Seven strictly correlated electrons in a harmonic dot

In the continuous plane, seven electrons have the angle-averaged density ρ of oscillator orbitals of unit length. By radial nodes and angular momentum, the occupations are 2 in (0, 0), 4 in (0, 1) and 1 in (1, 0). Pairs at distance d repel with w = 1/d. V is the least mean repulsion of any plan, a joint distribution of the 7 positions with density ρ.

Bounds on V are rounded outwards (lower ones down, upper ones up), and percentages come from the printed numbers unless stated otherwise.

A first bound uses only ∫r²ρ = 2·1 + 4·2 + 1·3 = 13. As Σ_{i<j} d² = 7Σ|r_i|² − |Σr_i|², the mean d² of the 21 pairs is at most (1/3)·13 ≈ 4.33, and since w is falling and convex in d², V is at least 21 times w at that d²: V ≥ 10.0.

Upper bounds. The mean number N(r) within r is 1, 2, … at r = 0.593, 0.863, 1.09, 1.31, 1.56, 1.87. Cut ρ into 1400 thin annuli of equal weight, deal them into 200 equally likely configurations, optimize each one's angles and rotate it at random. Placing electrons at N(r) = t, 1 + t, 2 + t, … for 0 < t < 1 gives V ≤ 12.4449, the zigzag t, 2 − t, 2 + t, 4 − t, 4 + t, … gives 12.3802, and annealing the deal gives 12.3593 (3 s).

Lower bounds. Suppose w ≥ g = u(r) + u(r′) + Σ_{l≤L} K_l(r, r′) cos lθ at all radii and mutual angles θ, where each kernel K_l is positive semidefinite. Summed over all pairs and self-pairs, its term is a sum of squared multipole moments, which average at least those of ρ (zero for l > 0). So V ≥ 6∫ρu + ½∬ρρK₀ − ½Σ∫ρK_l(r, r). A semidefinite program finds g in 18 radial splines, and interval arithmetic checks it everywhere, lowering it slightly where needed. Gaps to the best plan are relative to its repulsion:
L | unknowns | V ≥ | gap | time | g at r = r′ = 1.2
0 | 171 | 9.4277 | 24% | 5 s | 0.417
1 | 342 | 11.6245 | 5.9% | 6 s | 0.583 + 0.225 cos θ
2 | 513 | 12.2141 | 1.2% | 8 s | 0.673 + 0.348 cos θ + 0.091 cos 2θ
3 | 684 | 12.3391 | 0.16% | 8 s | 0.723 + 0.420 cos θ + 0.144 cos 2θ + 0.035 cos 3θ
4 | 855 | 12.3460 | 0.11% | 9 s | 0.738 + 0.443 cos θ + 0.161 cos 2θ + 0.047 cos 3θ + 0.007 cos 4θ
6 | 1197 | 12.3467 | 0.10% | 13 s | 0.737 + 0.442 cos θ + 0.160 cos 2θ + 0.046 cos 3θ + 0.006 cos 4θ
Terms of g under 0.0005 in size are left out.

So 12.3467 ≤ V ≤ 12.3593. What follows is uncertified. In the best plan, multipole fluctuations account for 3% of the unrounded gap (l = 0), 23% (l = 1), 7% (l = 2), 10% (l = 4) and 2% (l = 5). The rest is any other l, w − g on the plan's pairs, and discretization.

The bound's derivative approximates the Kantorovich potential v = δV/δρ; a trap −v would balance the repulsion. The last three columns are averages over the best plan, for an electron at r and for the count within r:
r | N(r) | ρ | v − v(2.4) | r² × outward force | distance to nearest neighbour | count's variance
0.26 | 0.20 | 0.93 | 2.90 | 0.04 | 1.1 | 0.16
0.45 | 0.59 | 0.90 | 2.76 | 0.19 | 1.1 | 0.24
0.67 | 1.26 | 0.83 | 2.51 | 0.60 | 1.1 | 0.19
0.84 | 1.90 | 0.77 | 2.26 | 1.14 | 1.1 | 0.44
0.99 | 2.54 | 0.71 | 2.01 | 1.68 | 1.1 | 0.38
1.1 | 3.03 | 0.65 | 1.82 | 2.13 | 1.2 | 0.06
1.3 | 3.93 | 0.54 | 1.47 | 2.91 | 1.2 | 0.46
1.4 | 4.37 | 0.48 | 1.30 | 3.24 | 1.2 | 0.44
1.6 | 5.16 | 0.36 | 0.979 | 3.86 | 1.3 | 0.67
1.8 | 5.81 | 0.25 | 0.689 | 4.43 | 1.3 | 0.16
2.1 | 6.46 | 0.12 | 0.313 | 5.08 | 1.5 | 0.25
2.4 | 6.80 | 0.048 | 0 | 5.50 | 1.8 | 0.16

How closely the rounded series for g follow w at r = r′ = 1.2:
θ | w | L = 1 | L = 2 | L = 4 | L = 6
15° | 3.192 | 0.800 | 1.088 | 1.342 | 1.338
30° | 1.610 | 0.778 | 1.020 | 1.199 | 1.197
45° | 1.089 | 0.742 | 0.919 | 1.011 | 1.011
60° | 0.833 | 0.696 | 0.802 | 0.829 | 0.829
75° | 0.684 | 0.641 | 0.684 | 0.683 | 0.683
90° | 0.589 | 0.583 | 0.582 | 0.584 | 0.583
105° | 0.525 | 0.525 | 0.504 | 0.521 | 0.520
120° | 0.481 | 0.471 | 0.454 | 0.480 | 0.479
150° | 0.431 | 0.388 | 0.417 | 0.431 | 0.431
180° | 0.417 | 0.358 | 0.416 | 0.416 | 0.415

Each program's dual is a relaxed pair distribution. In any plan 7 + 2⟨Σ_{i<j} cos lθ⟩ is a mean square, but these distributions need to keep it nonnegative only for l ≤ L:
l | L = 1 | L = 2 | L = 4 | L = 6 | plan
1 | 0.4 | 0.2 | 0.05 | 0.1 | 0.04
2 | −29 | 1.6 | 1.9 | 2.0 | 2.3
3 | 26 | −19 | 0.7 | 0.7 | 0.3
4 | 31 | 30 | 1.0 | 1.2 | 3
5 | −15 | 5 | 15 | 17 | 18
6 | −2.3 | 18 | 6 | 9 | 8

Some of the plan's configurations, as radii and angles from the outermost, with their repulsion before rounding:
2.6 at 0°, 1.4 at 180°, 1.3 at 249°, 1.3 at 111°, 0.97 at 318°, 0.96 at 42°, 0.19 at 181°: repulsion 12.3
2.2 at 0°, 1.6 at 178°, 1.4 at 248°, 1.3 at 109°, 0.88 at 314°, 0.85 at 43°, 0.32 at 181°: repulsion 12.5
2.1 at 0°, 1.7 at 164°, 1.5 at 238°, 1.2 at 97°, 0.95 at 302°, 0.72 at 29°, 0.41 at 185°: repulsion 12.4
1.9 at 0°, 1.8 at 179°, 1.4 at 251°, 1.4 at 108°, 0.77 at 311°, 0.76 at 47°, 0.49 at 180°: repulsion 12.4
1.9 at 0°, 1.8 at 159°, 1.7 at 240°, 1.2 at 96°, 0.89 at 299°, 0.65 at 29°, 0.56 at 190°: repulsion 12.3